Weighted cluster bounds for the attractive Hubbard model on a two-dimensional net with 10-rings and three sites per cell at n = 1

Spin-½ electrons move on an infinite two-dimensional lattice with sites A, B and C in each cell. Each cell's bonds, with the far end's cell offset in brackets, are of three types:
  α: A–C
  β: B–C, C–B(0,1)
  γ: A–A(1,1)
Coordination numbers are 3 for A and C, and 2 for B.

  H = −Σ_bonds t T_ij + Σ_sites (U/2) q_i²,

with T_ij = Σ_σ (c†_iσ c_jσ + h.c.) and q_i = n_i − 1. Here t = 1 and U = −1. There is n = 1 electron per site, and e is the ground-state energy per site. How well do clusters of 2 to 8 sites, and stars, bound e from below?

Bounds are rounded outwards (lower ones down, upper ones up), and levels are rounded down unless marked “about”. Unless stated otherwise, gaps and percentages come from the printed numbers.

Single bonds. Sharing each site's terms equally among its bonds writes H as a sum of two-site operators h.
  α, 1 per cell (1 = A, 2 = C): h = −T_12 − (1/6)(q_1² + q_2²). With N = 0 to 4 electrons the lowest levels are −1/3, −7/6, −1/6 − (1/6)√145 ≥ −2.1736, −7/6 and −1/3.
  β, 2 per cell (1 = B, 2 = C): h = −T_12 − 0.25 q_1² − (1/6) q_2². The levels are −5/12, −5/24 − (1/24)√577 ≥ −1.2093, −5/24 − (1/24)√2329 ≥ −2.2192, −5/24 − (1/24)√577 ≥ −1.2093 and −5/12.
  γ, 1 per cell (1 = A, 2 = A): the same h as α.
The minima add, so e ≥ [−2.1736 + 2 × (−2.2192) − 2.1736]/3 ≥ −2.9286.

Stars. Give each site its own terms and half of each of its bonds. Its neighbours then enter through a single orbital 2, with hopping ½√(Σt²).
  A: Σt² = 3 × 1², so h = −√0.75 T_12 − 0.5 q_1², with lowest levels −0.5, −0.25 − 0.25√13 ≥ −1.1514, −2, −0.25 − 0.25√13 ≥ −1.1514 and −0.5 for N = 0 to 4.
  B: Σt² = 2 × 1², so h = −√0.5 T_12 − 0.5 q_1², with lowest levels −0.5, −1, −0.25 − 0.25√33 ≥ −1.6862, −1 and −0.5 for N = 0 to 4.
  C: Σt² = 3 × 1², so h = −√0.75 T_12 − 0.5 q_1², with lowest levels −0.5, −0.25 − 0.25√13 ≥ −1.1514, −2, −0.25 − 0.25√13 ≥ −1.1514 and −0.5 for N = 0 to 4.
So e ≥ [−2.0000 − 1.6862 − 2.0000]/3 = −1.8954.

Upper bounds come from trial states. Uncorrelated sites, filled at random so as to minimize just the on-site terms, have energy −0.5. A Hartree–Fock state with no appreciable local spins and about equal densities on equivalent sites gives e ≤ −1.6788. Separate strips holding 11/12 of the bonds, in matrix-product states of bond dimension 50, give e ≤ −1.5195. A gap is the distance from a lower bound to −1.6788, relative to the energy −0.5 + 1.6788 = 1.1788 gained over the uncorrelated sites.

Anderson's clusters. Averaging a ground state over the lattice's symmetries keeps its energy and gives equivalent terms equal means. So if a cluster operator h has the same total coefficient, for each type of term, as one cell of H, then 3e = ⟨h⟩, which is at least the lowest level λ of h over all sectors of particle number and Sᶻ. Particle–hole symmetry makes a chemical potential unnecessary. A cluster's means refer to the lowest state of h, or to a mixture if there are several. Several clusters (I, II, …) may share h, and then their λ add. In equal sharing, each of them counts once for every symmetric copy that it has per cell. The table gives the lower bound on e when each total is shared equally, and when the shares are optimized. Sites are named by position, so B10 is site B of cell (1,0).
row | sites | shape | bonds | largest sector | equal weights | optimized | gap | seconds
(a) | A00 B00 C00; A00 C00 A11 | path; path | 1α 1β; 1α 1γ | 9 | −2.4321 | −2.3723 | 59% | <0.1
(b) | A00 B00 C00 A11 | path | 1α 1β 1γ | 36 | −2.3722 | −2.3719 | 59% | <0.1
(c) | A00 B00 C00 A11 C11 | path | 2α 1β 1γ | 100 | −2.3977 | −2.3475 | 57% | <0.1
(d) | A00 B00 C00 B01 A11 | tree | 1α 2β 1γ | 100 | −2.0256 | −2.0253 | 29% | <0.1
(e) | A00 B00 C00 A11 B11 C11 | path | 2α 2β 1γ | 400 | −2.3475 | −2.3475 | 57% | <0.1
(f) | A00 A11 B11 C11 B12 A22 | tree | 1α 2β 2γ | 400 | −1.8627 | −1.8480 | 14% | 0.2
(g) | A00 B00 C00 B01 A11 B11 C11 | tree | 2α 3β 1γ | 1225 | −2.1101 | −1.9917 | 27% | 0.8
(h) | A00 C10 A11 B11 C11 B12 A22 | tree | 1α 3β 2γ | 1225 | −1.9447 | −1.8334 | 13% | 0.7
(i) | A00 B00 C00 B01 A11 B11 C11 B12 | tree | 2α 4β 1γ | 4900 | −1.9913 | −1.9913 | 27% | 1
(j) | A00 C10 A11 B11 C11 B12 C12 A22 | tree | 1α 4β 2γ | 4900 | −1.9335 | −1.8119 | 11% | 3
With equal weights (c), (e), (g), (h), (i) and (j) each lose to some smaller cluster. Optimized, (f) with 6 sites beats every equal-weight row.

Number the sites as listed, from 1. Row (a) has bonds α 13, β 23 in I and α 12, γ 13 in II. Its optimized weights round to
  h on I = −0.67 T_13 − 2 T_23 + 0.01 q_1² − 0.5 q_2² − 0.5 q_3².
  h on II = −0.33 T_12 − T_13 − 0.34 q_1² − 0.17 q_3².
With 0, 1, 2, … electrons the lowest levels are about −0.99, −2.63, −4.740, −4.743, −4.740, −2.63, −0.99 on I; −0.51, −1.32, −2.376, −2.375, −2.376, −1.32, −0.51 on II. The proved minima give e ≥ [−4.7430 − 2.3763]/3 = −2.3731. A separate certificate, not shown, has less rounded coefficients, and its own minima over all particle numbers give −2.3723.

Row (d) has bonds α 13, β 23 34, γ 15. Its optimized weights round to
  h = −T_13 − 2(T_23 + T_34)/2 − T_15 − 0.42 q_1² − 0.08 q_5² − 0.5(q_2² + q_4²)/2 − 0.5 q_3².
The levels are about −1.50, −2.97, −4.70, −5.33, −6.076, −5.95, −6.076, −5.33, −4.70, −2.97, −1.50. The proved minimum gives e ≥ −6.0757/3 ≥ −2.0253.

Row (f) has bonds α 24, β 34 45, γ 12 26. Its optimized weights round to
  h = −T_24 − 2(T_34 + T_45)/2 − (T_12 + T_26)/2 − 0.5 q_2² − 0.5(q_3² + q_5²)/2 − 0.5 q_4².
The levels are about −1.50, −2.88, −4.56, −5.01, −5.544, −5.544, −5.544, −5.544, −5.544, −5.01, −4.56, −2.88, −1.50. The proved minimum gives e ≥ −5.5439/3 ≥ −1.8480.

Row (j) has bonds α 35, β 24 45 56 67, γ 13 38. In its certificate, h is the sum over rows of the coefficient times the average of the operators.
operators | equal share | mean at equal shares (uncertified) | optimized coefficient, rounded
T_ij on β bonds, total −2:
  T_24, T_67 | 1/2 | 1.74 | −0.36
  T_45, T_56 | 1/2 | 0.80 | −1.64
q_i² on A, total −0.5:
  q_1², q_8² | 2/3 | 0.79 | 0
  q_3² | 1/3 | 0.53 | −0.5
q_i² on C, total −0.5:
  q_2², q_7² | 2/3 | 0.60 | 0
  q_5² | 1/3 | 0.55 | −0.5
The terms that leave no choice add −T_35 − (T_13 + T_38)/2 − 0.5(q_4² + q_6²)/2.
The levels are about −1.50, −2.71, −4.21, −4.64, −5.14, −5.26, −5.436, −5.436, −5.436, −5.436, −5.436, −5.26, −5.14, −4.64, −4.21, −2.71, −1.50. The proved minimum gives e ≥ −5.4356/3 ≥ −1.8119. Equal weights let ⟨T_24⟩ exceed ⟨T_45⟩ by 0.94, and the optimum brings both to about 1.21.

Reweighting (j) gains 0.1216, or 48% of its gap at equal weights. By the unrounded bounds of separate runs, reweighting only T_ij gives 72% of that gain and only q_i² gives 22%.

The gap 0.1331 of (j) splits among the terms of H by the difference of their uncertified means:
term | coefficient per site | mean in the bound | in the best trial state | part of the gap
T_ij on α bonds | −1/3 | 0.9589 | 0.8817 | 0.0257
T_ij on β bonds | −2/3 | 1.2079 | 1.1633 | 0.0297
T_ij on γ bonds | −1/3 | 1.2160 | 1.0784 | 0.0459
q_i² on A | −1/6 | 0.5626 | 0.5000 | 0.0104
q_i² on B | −1/6 | 0.5753 | 0.5000 | 0.0126
q_i² on C | −1/6 | 0.5517 | 0.5000 | 0.0086
These approximate parts add up to 0.1329.

Result: −1.8119 ≤ e ≤ −1.6788, a gap of 11%. The lower bound comes from row (j), as worked above.